The equation of state of the pair-hopping model on a chain with triangles, hexagons and five sites per cell

Spin-½ electrons move on an infinite one-dimensional lattice with sites A, B, C, D and E in each cell. Each cell's bonds, with the far end's cell offset in brackets, are of four types:
  α: A–D, D–E
  β: B–C
  γ: B–D, C–D
  δ: A–E(1), E–A(1)
Coordination numbers are 3 for A and E, 2 for B and C, and 4 for D.

  H = Σ_bonds [−t T_ij − W P_ij] + Σ_sites U d_i,

with T_ij = Σ_σ (c†_iσ c_jσ + h.c.), n_i = n_i↑ + n_i↓, d_i = n_i↑ n_i↓ and P_ij = c†_i↑ c†_i↓ c_j↓ c_j↑ + h.c. Here t = 1, W = −2 and U = 2. Let e(n) be the ground-state energy per site at n electrons per site. What do bounds on it prove about the chemical potential, the charge gap at n = 7/5 and phase separation?

Bounds are rounded outwards (lower ones down, upper ones up), and the lines' intercepts down. Percentages come from the printed numbers.

Lower bounds come from Anderson's argument. In a symmetry-averaged state equivalent terms have equal means, so one cell of H − μ Σ n_i has the same mean as any cluster operator h with the same total coefficient for each type of term. That mean is at least the lowest level of h over all particle numbers, or the sum of these if several clusters share h. The equivalent sites are A ~ E and B ~ C. The coefficients are optimized on the sites A0 B0 C0 D0 (I) and A0 D1 E1 A2 (II), and then on A0 E0 A1 B1 C1 D1 E1 A2, there with T_ij and S_i·S_j allowed on further pairs (S_i the spin at i), in 10 s a point. Sites are named by position, so B1 is site B of cell 1. Upper bounds are from matrix-product states of bond dimension up to 56. The gap between the two is given relative to the energy that the upper bound gains over uncorrelated sites, filled at random so as to minimize just the on-site terms.

At n = 7/5, with sites numbered from 1 as listed, the coefficients on four sites, at μ = 2.61, round to
  h on I = −0.74 T_14 − T_23 − 2(T_24 + T_34)/2 + 1.39 P_14 + 2 P_23 + 4(P_24 + P_34)/2 + 0.31 d_1 + 4(d_2 + d_3)/2 + 1.56 d_4 − 0.33 n_1 − 5.22(n_2 + n_3)/2 − 2.16 n_4.
  h on II = −1.26 T_23 − 2(T_13 + T_34)/2 + 2.61 P_23 + 4(P_13 + P_34)/2 + 1.25(d_1 + d_4)/2 + 2.44 d_3 + 0.44 d_2 − 1.46(n_1 + n_4)/2 − 3.43 n_3 − 0.45 n_2.
With 0, 1, 2, … electrons the lowest levels are about 0.00, −4.51, −7.95, −9.45, −10.61, −10.974, −10.967, −10.40, −9.55 on I; 0.00, −4.38, −7.77, −8.11, −8.676, −8.630, −8.671, −7.97, −6.55 on II. The proved minima give e ≥ [−10.9744 − 8.6757 + 2.61 × 7]/5 ≥ −0.277. A separate certificate, not shown, has less rounded coefficients, and its own minima over all particle numbers give −0.275.

The table's other lower bounds, including all those on 8 sites, come from separate certificates that are not shown. Unless stated otherwise, what follows uses the better lower bound in each row. Each certificate holds at every density, as a line of slope μ below e(n).
n | lower bound, 4 sites | lower bound, 8 sites | upper bound | uncorrelated sites | gap | the better bound's line
1/5 | −0.595 | −0.562 | −0.514 | 0 | 9.3% | −0.065 − 2.487n
2/5 | −1.012 | −0.911 | −0.847 | 0 | 7.6% | −0.397 − 1.287n
3/5 | −1.207 | −1.092 | −1.006 | 0 | 8.5% | −0.779 − 0.523n
4/5 | −1.200 | −1.089 | −1.005 | 0 | 8.4% | −1.447 + 0.447n
1 | −1.033 | −0.917 | −0.813 | 0 | 13% | −2.188 + 1.271n
6/5 | −0.724 | −0.611 | −0.497 | 0.400 | 13% | −2.559 + 1.623n
7/5 | −0.275 | −0.165 | −0.063 | 0.800 | 12% | −3.824 + 2.613n
8/5 | 0.321 | 0.405 | 0.484 | 1.200 | 11% | −4.45 + 3.034n
9/5 | 1.063 | 1.081 | 1.150 | 1.600 | 15% | −6.134 + 4.008n
Exactly, e(0) = 0 and e(2) = 2.

Since e is convex, its slopes on either side of n lie between those of any chords to a lower and a higher density. The best chords give:
  n = 1/5: μ ≥ (−0.562 − 0)/0.2 ≥ −2.81 and μ ≤ (−0.847 + 0.562)/0.2 ≤ −1.42
  n = 2/5: μ ≥ (−0.911 + 0.514)/0.2 ≥ −1.99 and μ ≤ (−1.006 + 0.911)/0.2 ≤ −0.47
  n = 3/5: μ ≥ (−1.092 + 0.847)/0.2 ≥ −1.23 and μ ≤ (−1.005 + 1.092)/0.2 ≤ 0.44
  n = 4/5: μ ≥ (−1.089 + 1.006)/0.2 ≥ −0.42 and μ ≤ (−0.813 + 1.089)/0.2 ≤ 1.38
  n = 1: μ ≥ (−0.917 + 1.005)/0.2 ≥ 0.44 and μ ≤ (−0.497 + 0.917)/0.2 ≤ 2.10
  n = 6/5: μ ≥ (−0.611 + 0.813)/0.2 ≥ 1.01 and μ ≤ (0.484 + 0.611)/0.4 ≤ 2.74
  n = 7/5: μ ≥ (−0.165 + 0.497)/0.2 ≥ 1.66 and μ ≤ (0.484 + 0.165)/0.2 ≤ 3.25
  n = 8/5: μ ≥ (0.405 + 0.063)/0.2 ≥ 2.34 and μ ≤ (1.150 − 0.405)/0.2 ≤ 3.73
  n = 9/5: μ ≥ (1.081 − 0.484)/0.2 ≥ 2.98 and μ ≤ (2 − 1.081)/0.2 ≤ 4.60
The charge gap at n = 7/5, the jump of the slope, is at most 3.25 − 1.66 = 1.59. Chords cannot show that it is positive.

If two densities coexist, e is linear between them. That rules out these pairs, and any that enclose them:
  0 and 2/5: mixed with weights 1/2 and 1/2, they have energy at least −0.456, but e(1/5) ≤ −0.514;
  1/5 and 3/5: mixed with weights 1/2 and 1/2, they have energy at least −0.827, but e(2/5) ≤ −0.847;
  2/5 and 4/5: mixed with weights 1/2 and 1/2, they have energy at least −1.000, but e(3/5) ≤ −1.006;
  3/5 and 1: mixed with weights 1/2 and 1/2, they have energy at least −1.0045, but e(4/5) ≤ −1.005;
  4/5 and 7/5: mixed with weights 2/3 and 1/3, they have energy at least −0.781, but e(1) ≤ −0.813;
  1 and 8/5: mixed with weights 1/3 and 2/3, they have energy at least −0.036, but e(7/5) ≤ −0.063;
  6/5 and 9/5: mixed with weights 1/3 and 2/3, they have energy at least 0.517, but e(8/5) ≤ 0.484;
  8/5 and 2: mixed with weights 1/2 and 1/2, they have energy at least 1.202, but e(9/5) ≤ 1.150.

At a given μ the density minimizes e − μn. A line a + sn and a trial value Φ of e − μn then require a + (s − μ)n ≤ Φ.
  At μ = −1 the state with n = 2/5 reaches −0.447, so n ≥ (−0.447 + 0.065)/(−2.487 + 1) ≥ 0.25 and n ≤ (−0.447 + 1.447)/(0.447 + 1) ≤ 0.70.
  At μ = 0 the state with n = 3/5 reaches −1.006, so n ≥ (−1.006 + 0.397)/(−1.287) ≥ 0.47 and n ≤ (−1.006 + 2.188)/1.271 ≤ 0.93.
  At μ = 1.5 the state with n = 1 reaches −2.313, so n ≥ (−2.313 + 1.447)/(0.447 − 1.5) ≥ 0.82 and n ≤ (−2.313 + 3.824)/(2.613 − 1.5) ≤ 1.36.
  At μ = 2.5 the state with n = 7/5 reaches −3.563, so n ≥ (−3.563 + 2.559)/(1.623 − 2.5) ≥ 1.14 and n ≤ (−3.563 + 4.450)/(3.034 − 2.5) ≤ 1.67.